Lattice gas on the lattice of corner-sharing octahedra, with a hard core, V₃, V₄ and V₄′

The infinite lattice of corner-sharing octahedra consists of the integer points (x, y, z) with exactly one odd coordinate, with metric R² = x² + y² + z². Each site has an occupation n = 0 or 1, and H = Σ V nᵢnⱼ, counting each pair once, with couplings labelled by symmetry class. No two particles may form a pair of class 1, 2 or 2′.

class | R² | example | pairs per site
1 | 2 | (1,0,0) to (0,1,0) | 4
2 | 4 | (0,1,0) to (2,1,0), ends share 2 class-1 neighbours | 2
2′ | 4 | (−1,0,0) to (1,0,0), ends share 4 class-1 neighbours | 1
3 | 6 | (2,1,0) to (0,0,1) | 8
4 | 8 | (−1,0,0) to (1,2,0), a site at its midpoint | 4
4′ | 8 | (0,0,1) to (2,2,1), no site at its midpoint | 2

Bound the least energy per site E₀ at each density θ from 0 to close packing, for (V₃, V₄, V₄′) = (5, −1, 5), (5, 2, −1) and (20, 3, 6).

With spatial averages θ = ⟨n⟩ and P = ⟨nᵢnⱼ⟩, the energy per site is E = 8V₃P₃ + 4V₄P₄ + 2V₄′P₄′. An inequality that holds in every state of a small cluster can be averaged over all the cluster's symmetry images. That makes it a linear constraint on these moments in any configuration, periodic or not. Below, a, b, c, … are the values on a cluster's sites, in order, and brackets give the classes of their pairs. Coexisting domains of two structures attain the chord between their points (θ, E). Kanamori's method proves a chord to be E₀ by writing E minus the chord as a sum of nonnegative terms.

For (5, −1, 5), E = 40P₃ − 4P₄ + 10P₄′. A search of periodic cells suggests these structures, with moments (θ, P₃, P₄, P₄′):
I: the empty lattice; (0, 0, 0, 0); E = 0
II: particles only at (0,1,0), with periods (2,2,0), (2,−2,0), (2,0,4) (12-site cell, space group Fmmm); (1/12, 0, 1/24, 0); E = −1/6
III: particles only at (1,0,0), with periods (2,2,0), (2,0,2), (0,2,2) (6-site cell, space group I4/mmm); (1/6, 0, 1/6, 1/6); E = 1

On the equilateral triangle a (−1,0,0), b (1,2,0), c (1,0,2) [ab, ac in class 4; bc in 4′], the integer N = b+c−a has ⟨N⟩ = θ and ⟨N²⟩ = 3θ − 4P₄ + 2P₄′, so N(N−1) ≥ 0 gives L₁ = θ − 2P₄ + P₄′ ≥ 0.
Chord I–II is exact, as E + 2θ = 2L₁ + 40P₃ + 8P₄′ ≥ 0.
On the 12-site cluster a (1,0,0), b (0,1,0), c (2,1,0), d (1,2,0), e (0,0,1), f (2,0,1), g (0,2,1), k (2,2,1), l (1,0,2), m (0,1,2), o (2,1,2), p (1,2,2) [36 pairs excluded; ag, ak, am, ao, bf, bk, bl, bp, ce, cg, cl, cp, de, df, dm, do, eo, ep, fm, fp, gl, go, kl, km in 3; ap, bo, cm, dl, ek, fg in 4′], N = a+b+c+d+e+f+g+k+l+m+o+p has ⟨N⟩ = 12θ and ⟨N²⟩ = 12θ + 48P₃ + 12P₄′, so (N−1)(N−2) ≥ 0 gives L₂ = 1 − 12θ + 24P₃ + 6P₄′ ≥ 0.
Chord II–III is exact, as E − (14θ − 4/3) = 2L₁ + (4/3)L₂ + 8P₃ ≥ 0.
On the regular octahedron a (0,0,−1), b (0,−1,0), c (−1,0,0), d (1,0,0), e (0,1,0), f (0,0,1) [all pairs excluded], only one particle fits, so L₃ = 1 − 6θ ≥ 0.
Also 1/6 − θ = (1/6)L₃, so III is close-packed.

So at chemical potential μ the ground state has θ = 1/12 for −2 < μ < 14. A linear program at fixed θ also bounds E₀, starting from the range that the one-site moment leaves each term alone (Fréchet's inequalities). The table gives its bound at the θ of II and III as larger clusters are admitted, and the worst gap there, relative to |E| = 1 of III.

θ | 1/12 | 1/6 | gap
each term alone (Fréchet) | −1/3 | −2/3 | 167%
plus L on ≤ 3 sites | −1/6 | −1/3 | 133%
plus L on ≤ 6 sites | −1/6 | −1/3 | 133%
plus L on ≤ 12 sites | −1/6 | 1 | 0

For (5, 2, −1), E = 40P₃ + 8P₄ − 2P₄′. The candidates are:
I: θ = 0, E = 0
IV: particles only where 2x + 2y + z ≡ 1 mod 8 (12-site cell, space group I4/mmm); (1/12, 0, 0, 1/12); E = −1/6
V: particles only where 9x + 3y + 2z ≡ 0, 9, 12 mod 24 (36-site cell, space group Aem2); (1/9, 0, 1/72, 1/18); E = 0
III: θ = 1/6, E = 1

On (0,0,1), (2,2,1) [in class 4′], L₄ = ⟨a(1−b)⟩ = θ − P₄′ ≥ 0.
Chord I–IV is exact, as E + 2θ = 2L₄ + 40P₃ + 8P₄ ≥ 0.
On a (0,0,−1), b (2,0,−1), c (0,2,−1), d (0,−1,0), e (2,−1,0), f (−1,0,0), g (1,0,0), k (0,1,0), l (2,1,0), m (−1,2,0), o (1,2,0), p (0,0,1), r (2,0,1), s (0,2,1), t (2,2,1), u (0,−1,2), v (−1,0,2), w (1,0,2), β (0,1,2), γ (2,1,2), ζ (1,2,2), add these lines, whose means follow the arrows:
  t + γ + ζ − (b + c + e + m + u + v) − 2(a + d + f + g + k + p) → −15θ
  2(ae + al + am + ao + bd + bo + cf + cl + dr + dv + dw + ew + fs + fu + fβ + mβ + ru + sv) + bk + cg + ep + gs + gu + gβ + kr + kv + kw + lp + mp + op → 48P₃
  ar + as + bp + cp + dl + dβ + ek + fo + fw + gm + gv + ku → 12P₄
  −(gζ + kγ + pt) − 2(lβ + ow + rs) → −9P₄′
  au + av + bf + cd + dm + ef − (bw + cβ + eo + lm + rv + su) → 0, in a further class 5, with R² = 10
  bm + bu + bβ + ce + cv + cw + es + ev + lv + mr + mu + ou − (aγ + aζ + bζ + cγ + dt + dζ + eζ + ft + fγ + mγ + tu + tv) → 0, in a further class 7, with R² = 14
Over 794 allowed states the least sum is −2, so L₅ = 2 − 15θ + 48P₃ + 12P₄ − 9P₄′ ≥ 0.
On a (0,0,−1), b (2,0,−1), c (0,2,−1), d (2,2,−1), e (0,−1,0), f (2,−1,0), g (−1,0,0), k (1,0,0), l (3,0,0), m (0,1,0), o (2,1,0), p (1,2,0), r (0,0,1), s (2,0,1), t (0,2,1), u (2,2,1), v (0,−1,2), w (2,−1,2), β (1,0,2), γ (0,1,2), ζ (2,1,2), η (1,2,2), add:
  10η − 2(a + b + e + f + k + m + o + p + r + s + t + u + β + γ + ζ) → −20θ
  4(af + be + cg + ck + dk + dl + gv + kv + kw + lw) + 2(ao + ap + bm + bp + es + eβ + fr + fβ + kt + ku + kγ + kζ + ms + mu + mβ + or + ot + oβ + pr + ps + pγ + pζ + rζ + sγ + tβ + tζ + uβ + uγ) − 2(mη + oη + rη + sη) → 88P₃
  3(as + br + eo + fm) + 2(at + bu + eγ + fζ) + cr + ds + mv + ow → 24P₄
  2(mζ + oγ + pβ + ru + st) − 10kη → 0, in class 4′
  2(aβ + aγ + bβ + bζ + ep + et + fp + fu) − 4(cη + dη + vη + wη) → 0, in class 5
  2(au + bt + eζ + fγ) − 4(gη + lη) → 0, in a further class 6, with R² = 12
  2(aζ + bγ + eu + ft) − 2(aη + bη + eη + fη) → 0, in class 7
Over 1,078 allowed states the least sum is −2, so L₆ = 1 − 10θ + 44P₃ + 12P₄ ≥ 0.
Chord IV–V is not proved: E − (6θ − 32/45) = (2/9)L₅ + (4/15)L₆ + (88/5)P₃ + (32/15)P₄ ≥ 0 falls 2/45 short, at moments (1/10, 0, 0, 1/18) for which no structure was found.
On a (0,0,−1), b (2,0,−1), c (0,−1,0), d (2,−1,0), e (1,0,0), f (0,1,0), g (2,1,0), k (1,2,0), l (0,0,1), m (2,0,1), o (1,0,2), add:
  −(a + b + c + d + e + f + g + l + m) → −9θ
  ad + ag + ak + bc + bf + bk + cm + co + dl + do + fm + gl → 12P₃
  am + bl + cg + df → 4P₄
  −ko → −P₄′
Over 55 allowed states the least sum is −1, so L₇ = 1 − 9θ + 12P₃ + 4P₄ − P₄′ ≥ 0.
Chord V–III is exact, as E − (18θ − 2) = 2L₇ + 16P₃ ≥ 0.
At θ = 1/6 the linear program's bound, with Fréchet's inequalities always kept, drops from 1 to 17/21 without L₇. No other single L matters there.

For (20, 3, 6), E = 160P₃ + 12P₄ + 12P₄′. The candidates are:
I: θ = 0, E = 0
VI: particles only at (0,0,1), with periods (2,2,2), (2,−2,2), (−2,2,2) (12-site cell, space group I4/mmm); (1/12, 0, 0, 0); E = 0
VII: particles only at (0,−5,0), (3,0,0), (2,3,0), (0,0,1), (−3,0,2), (0,5,2), (0,−1,4), with periods (2,2,2), (6,0,−6), (0,6,−6) (81-site cell, space group P-1); (7/81, 0, 0, 1/162); E = 2/27
V: θ = 1/9, E = 5/6
III: θ = 1/6, E = 4

Chord I–VI is exact, as E = 160P₃ + 12P₄ + 12P₄′ ≥ 0.
Chord VI–VII is exact, as E − (24θ − 2) = 2L₂ + 112P₃ + 12P₄ ≥ 0.
On the sites of L₆, add:
  5η − (a + b + e + f + k + m + o + p + r + s + t + u + β + γ + ζ) → −10θ
  2(af + be + cg + ck + dk + dl + gv + kv + kw + lw) + ao + ap + bm + bp + es + eβ + fr + fβ + kt + ku + kγ + kζ + ms + mu + mβ + or + ot + oβ + pr + ps + pγ + pζ + rζ + sγ + tβ + tζ + uβ + uγ → 48P₃
  as + at + br + bu + eo + eγ + fm + fζ → 8P₄
  mζ + oγ + pβ + ru + st − 5kη → 0, in class 4′
  aβ + aγ + bβ + bζ + ep + et + fp + fu − 2(cη + dη + vη + wη) → 0, in class 5
  au + bt + eζ + fγ − 2(gη + lη) → 0, in class 6
  aζ + bγ + eu + ft − (aη + bη + eη + fη) → 0, in class 7
Over 1,078 allowed states the least sum is −1, so L₈ = 1 − 10θ + 48P₃ + 8P₄ ≥ 0.
On a cluster of 24 sites, optimized weights (not listed), checked on all 1,870 allowed states, give L₉ = 2 − 23θ + 77P₃ + 14P₄ + 8P₄′ ≥ 0.
Chord VII–V is not proved: E − ((123/4)θ − 445/168) = (20/21)L₂ + (1/8)L₈ + (11/14)L₉ + (989/14)P₃ ≥ 0 falls 11/168 short, at moments (13/126, 0, 1/252, 5/126) for which no structure was found.
Chord V–III is exact, as E − (57θ − 11/2) = (5/2)L₂ + 3L₇ + 64P₃ ≥ 0.
So θ = 1/12 for 0 < μ < 24. This leaves out the structures next to an unproved chord. At θ = 1/6 the linear program's bound drops from 4 to 29/9 without L₂. No other single L matters there.

The searches whose results were kept took 3 s.